Free energy of the four-level solid-on-solid model on the bilayer square lattice

The infinite bilayer square lattice has sites A and B in each cell (x,y). The bonds are A–A(1,0), A–A(0,1), A–B, B–B(1,0), B–B(0,1) and their translates, where a bare letter means cell 0. Each site has a height h = 0 to 3, with steps gᵢⱼ = |hᵢ − hⱼ|, and eᵢ is 1 at either wall (h = 0 or 3) and 0 between them. The Boltzmann weight has a factor (2/3)^gᵢⱼ for each bond and (4/3)^eᵢ for each site. Z sums these weights on a box of N sites with free boundaries. Bound p = lim (ln Z)/N, which is −βf per site.

Bounds are rounded outwards (lower ones down, upper ones up), and the gaps between them come from the printed numbers.

Give the states 0, 1, 2, 3 independent probabilities (127/164, 31/164, 5/164, 1/164) on every site. By Gibbs–Bogoliubov, p is at least any state's entropy plus its mean log weight, here 0.6504 + 1.0801 ln(2/3) + (32/41) ln(4/3), so p ≥ 0.4369.

Order the sites by y, then x, then letter, and write the weight as a product of one factor W per site, which depends on that site and on a few earlier ones, its shield. Summing over the last site turns its W into a number R(shield), and so on backwards, so each site multiplies Z by between min R and max R. Moving a positive factor from some sites in one W to their translates in another leaves p unchanged, and can make R more even. Each site is numbered 0, and its shield 1, 2, … is the first k of its list, but always includes those before the semicolon, with which it interacts.
A: A(−1,0), A(0,−1); B(−1,0), A(1,−1), B(0,−1), B(1,−1)
B: A, B(−1,0), B(0,−1); B(1,−1), B(2,−1), A(1,−1)
Shield states are listed up to reflecting the heights.

With nothing moved, only the sites that interact with site 0 matter.
A: W = (2/3)^(g₀₁ + g₀₂) · (4/3)^e₀, so R(00) = 1.333 + 0.444 + 0.198 + 0.117 = 2.092, R(01) = R(10) = 0.88889 + 0.66667 + 0.29630 + 0.17558 ≈ 2.027, R(02) = R(13) = 0.5926 + 2×0.4444 + 0.2634 ≈ 1.745, R(03) = 2×0.3951 + 2×0.2963 ≈ 1.383, R(11) = 0.593 + 1 + 0.444 + 0.263 = 2.300, R(12) = 2×0.39506 + 2×0.66667 ≈ 2.123.
B: W = (2/3)^(g₀₁ + g₀₂ + g₀₃) · (4/3)^e₀. The 32 sums run from R(003) = 0.39506 + 0.19753 + 0.13169 + 0.11706 ≈ 0.8413 to R(111) = 0.395 + 1 + 0.296 + 0.117 = 1.808.
Hence, rounding outwards, 1.382 × 0.8413 ≤ e^(2p) ≤ 2.301 × 1.809, and 0.075 ≤ p ≤ 0.714.

At k = 2, move factors from 1 of A to 0 of A; 2 of A to 0 of A and 3 of B to 0 of B.
A: W = (2/3)^(g₀₁ + g₀₂) · (4/3)^(−e₀ + e₁ + e₂), so R(00) = 1.3333 + 0.7901 + 0.3512 + 0.1171 ≈ 2.592, R(01) = R(10) = 0.6667 + 0.8889 + 0.3951 + 0.1317 ≈ 2.082, R(02) = R(13) = 0.4444 + 2×0.5926 + 0.1975 ≈ 1.827, R(03) = 2×0.395 + 2×0.527 = 1.844, R(11) = 0.3333 + 1 + 0.4444 + 0.1481 ≈ 1.926, R(12) = 2×0.222 + 2×0.667 = 1.778.
B: W = (2/3)^(g₀₁ + g₀₂ + g₀₃) · (4/3)^e₀ · (6/7)^(e₀ − e₃). The 32 sums run from R(031) = 0.22575 + 0.29630 + 0.19753 + 0.15050 ≈ 0.8701 to R(000) = 1.333 + 0.346 + 0.102 + 0.035 = 1.816.
Hence, rounding outwards, 1.777 × 0.8700 ≤ e^(2p) ≤ 2.592 × 1.817, and 0.217 ≤ p ≤ 0.775.

Next, arbitrary moved factors are optimized for each side separately, the lower one by a local search. The upper bound is then the Markov entropy decomposition, which replaces the entropy per site by that of a site given its shield. Gaps are relative to Δ = p − 0.2631, the gain over uniformly random states, which is 0.232 at the midpoint of the best bounds.
k | shield states | p ≥ | p ≤ | gap/Δ | time
2 | 40 | 0.452 | 0.679 | 98% | 0.2 s
3 | 64 | 0.455 | 0.608 | 66% | 0.3 s
4 | 256 | 0.459 | 0.581 | 53% | 0.6 s
5 | 1,024 | 0.462 | 0.545 | 36% | 2 s
6 | 4,096 | 0.465 | 0.526 | 26% | 33 s

The Bethe approximation, 0.4829, is not excluded by the bounds. At k = 4, the upper bound is 0.714 with nothing moved, 0.679 with one-site factors and 0.581 with pairs, as with all factors.

The local distribution that attains the k = 6 upper bound has, uncertified, ⟨gᵢⱼ⟩ = 0.625 and ⟨eᵢ⟩ = 0.494, against 0.432 and 0.780 in the product state. With the weight (4/3)^(eᵢ) changed to w^(eᵢ), the bounds on p are these.
w | product state ≥ | k = 4 ≥ | k = 4 ≤
11/10 | 0.349 | 0.391 | 0.499
6/5 | 0.369 | 0.412 | 0.533
5/4 | 0.388 | 0.412 | 0.551
4/3 | 0.436 | 0.459 | 0.581
3/2 | 0.532 | 0.547 | 0.646
5/3 | 0.621 | 0.633 | 0.712
5/2 | 0.985 | 0.991 | 1.027